The vertical singlet–triplet gap of 1,2-oxaborine, by partitioning

1,2-Oxaborine, C₄H₅BO, is the planar ring O–BH–CH–CH–CH–CH, numbered 1 to 6 in that order. The ring atoms lie on a circle in the yz plane, with z pointing from its centre to O1 and numbers increasing from +z towards +y, and outside bonds are radial. It has O1–B2 = 1.39, B2–C3 = 1.53, C3–C4 = 1.38, C4–C5 = 1.43, C5–C6 = 1.37, C6–O1 = 1.33, B–H = 1.19 and C–H = 1.09 Å. Ĥ is the Coulomb Hamiltonian of 6 π electrons (36 more are frozen) in 6 orbitals: π₁² π₂² π₃² of Hartree–Fock (RHF) in cc-pVDZ, and the 3 virtual π combinations closest to the STO-3G space. Its rounded integrals define a finite-basis problem, not the continuum one. Energies are in mEh, with totals counted from E(RHF) = −253.974 Eh. The Fock levels are π₁ −606 (66% on O1), π₂ −424 (36% on C4), π₃ −318 (32% on C3), π₄ 184 (30% on C4), π₅ 263 (41% on B2) and π₆ 430 (25% on C3). Percentages are uncertified weights of orbitals on atoms and, below, of vectors in excitations i → a of the RHF determinant (only the largest are listed). The active orbitals are then relaxed to minimize the mean energy of the two states below (CASSCF), and keep their names.

Bound G = E(triplet) − E(singlet) between the lowest states of each spin in these orbitals (labels in Cs), from growing sets of perturbatively selected configurations. Bounds are rounded outwards. Widths are taken from the printed bounds; other table entries, intermediate steps and diagnostics use unrounded values.

As an exception, the bounds on G come from the printed bounds on the two energies. The Ritz bound U is rounded up.

Each set starts from the heaviest configuration in its spin's lowest state, as found by an untimed diagonalization. The kept configurations give a Ritz bound U, with residual r. Replacing Ĥ's block among the others by anything smaller gives a lower bound, as a small Schur complement. Two choices are a flat floor q, and a scaled diagonal U + κ(D − U), with D each configuration's mean energy. The best q and κ are found from that whole block, and proved by Cholesky factorizations. For small r, the scaled bound is usually about U − e₂/κ, where e₂ = Σr²/(D − U) is the second-order correction.

The singlet (175 ¹A′ states) starts from RHF's occupations. Its largest second-order terms are 6.18 (π₂² → π₄²), 5.88 (π₃² → π₄²) and 4.36 (π₂ π₃ → π₄ π₅). With a residual norm of 238.73 and q = 176, the flat bound is 89.93 − √(86.07² + 238.73²) ≈ −163.9.
kept | ms | U | ‖r‖ | q | flat bound | e₂ | κ | scaled bound | state that limits κ
1 | 15 | 3.9 | 239 | 176 | −163.9 | 52.7 | 0.24 | −135.4 | 15% π₂ → π₄
3 | 13 | −6.7 | 230 | 193 | −164.1 | 44.3 | 0.31 | −121.6 | 15% π₂ → π₄
10 | 13 | −24.8 | 200 | 214 | −148.7 | 30.8 | 0.42 | −94.8 | 17% π₃ → π₄
21 | 13 | −43.6 | 149 | 291 | −123.5 | 16.2 | 0.48 | −81.6 | 16% π₂ → π₄
43 | 16 | −58.2 | 83.2 | 442 | −75.1 | 3.93 | 0.58 | −65.9 | 19% π₂ π₃² → π₄² π₅
79 | 23 | −61.9 | 49.3 | 502 | −67.2 | 1.20 | 0.62 | −64.1 | 15% π₂² π₃ → π₄² π₅
With 43 kept, the scaled bound is 2.6 under the uncertified −63.256, and the flat one 12. Plain U − e₂ is no bound: with 1 kept it gives −48.8, above that −63.256.

The triplet (189 ³A′ states) starts from π₃ → π₄. Left outside is a state that is 50% π₂ → π₄, too low for a useful κ. With a residual norm of 284.40 and q = 129, the flat bound is 160.36 − √(31.36² + 284.40²) ≈ −125.8.
kept | ms | U | ‖r‖ | q | flat bound | e₂ | κ | scaled bound | state that limits κ
1 | 8 | 191.8 | 284 | 129 | −125.8 | – | – | – | 50% π₂ → π₄
3 | 15 | 128.4 | 218 | 173 | −71.1 | 49.8 | 0.15 | −26.6 | 65% π₂ → π₄
9 | 15 | 103.7 | 206 | 369 | −12.5 | 34.6 | 0.39 | 24.4 | 16% π₂ π₃ → π₄ π₅
23 | 15 | 95.8 | 193 | 383 | −6.7 | 28.6 | 0.42 | 31.6 | 22% π₂ π₃ → π₄ π₅
47 | 18 | 75.8 | 135 | 392 | −15.6 | 13.9 | 0.53 | 42.2 | 28% π₂ π₃ → π₅ π₆
86 | 24 | 61.6 | 74.8 | 619 | 49.6 | 3.37 | 0.65 | 55.7 | 20% π₁ π₂ → π₄²
With 47 kept, the scaled bound is 16 under the uncertified 57.836, and the flat one 73. Plain U − e₂ is no bound: with 3 kept it gives 78.6, above that 57.836. Ignoring the signs outside the kept 47, as Gershgorin's discs do, would cut κ from 0.53 to −0.28.

Row by row, with the better lower bound, G lies in [−129.7, 327.2], [−19.9, 250.0], [49.2, 198.5], [75.2, 177.4], [100.4, 141.7] and [117.6, 125.7]. The last is [3.20, 3.43] eV, with a width of 6.7% of the uncertified |G| = 121.1 mEh. In this space the singlet is lower, as row 3 is the first to show.